The mixture A₅B in a two-dimensional trap, with Gaussian forces

Five bosons A of mass 3 and one particle B of mass 1 move in ℝ², each with p²/2m + ½mx² (ħ = ω = 1). A pair at distance r has V = 2 exp(−r²) for AA and V = −8 exp(−r²) for AB. E is the ground-state energy.

Bounds, including those on the pairs' levels, are rounded outwards (lower ones down, upper ones up). The gap and percentages come from the printed numbers.

The total mass is 15 + 1 = 16. Post's identity makes H − 1 a sum of pair terms ½wp² + ½kr² + V, with k = mm′/16 and w = (m + m′)²/(16mm′). Bazley's projection certifies their levels.
pair | number | k | w | √(wk) | first order | level ≥
AA | 10 | 9/16 | 1/4 | 0.3750 | 0.3750 + 1.2000 | 1.1562
AB | 5 | 3/16 | 1/3 | 0.2500 | 0.2500 − 3.4286 | −5.8445
So E ≥ 1 + 10 × 1.1562 − 5 × 5.8445 = −16.6605.

The internal kinetic energy of A₅ can be reshared, since any normalized mix of pᵢ − P/N, pⱼ − P′/N′ and two species' relative momentum is conjugate to r, with P and P′ their total momenta. A share s from N bosons of total mass M gives like pairs w = 4s/M, and n unlike pairs √w = Σ√(s(N − 1)²/Mn) + √((M + M′)²/16MM′n). A gives 0.18 (was 15/16) to AA and 0.82 (was 1/16) to AB (80 ms to optimize).
pair | w, rounded down | √(wk) | first order | level ≥
AA | 0.18 × 4/15 ≥ 0.048000 | 0.1643 | 0.1643 + 1.5478 | 0.9875
AB | [√(0.82 × 16/75) + √(16/75)]² ≥ 0.77462 | 0.3811 | 0.3811 − 2.6380 | −4.8510
Now E ≥ 1 + 10 × 0.9875 − 5 × 4.8510 = −13.3800.

From above take exp(−½Σar²), with a = 0.395 for AA and 1.24 for AB. A pair has ⟨r²⟩ = R and ⟨exp(−r²)⟩ = (1 + R)^(−1), where R is its resistance in a network of conductances a. Modes within A have stiffness 5 × 0.395 + 1 × 1.24 = 3.215. Energies are rounded up.
pair | R | (1/2)a(1/m + 1/m′) | (1/2)kR | ⟨V⟩ | all such pairs
AA | 2/3.215 ≈ 0.6221 | 0.1317 | 0.1750 | 1.2330 | 15.3970
AB | (4/5)/3.215 + 1/6.200 ≈ 0.41012 | 0.8267 | 0.0385 | −5.6732 | −24.0400
With the centre of mass, E ≤ −7.6430.

So −13.3800 ≤ E ≤ −7.6430. The gap 5.7370 is 14% of the trial state's Σ|⟨V⟩| = 40.7, and resharing closed 36% of Post's. Gaussians of the unrounded widths overshoot the reshared levels by totals of 4.5908 for AA and 0.8034 for AB, leaving 0.3428 for the trial state's extra kinetic energy and rounding. Attraction wins, as E is below the free 6. Without the trap this state has internal energy −10.585 or less, so some of the atoms bind by themselves.

Changing only AB gives:
V for AB | A's share to AB | Post | reshared | upper
8 exp(−r²) | 0.16 | 16.825 | 16.869 | 22.204
−4 exp(−r²) | 0.67 | −0.008 | 1.629 | 5.442
−16 exp(−r²) | 0.9 | −51.899 | −46.022 | −38.488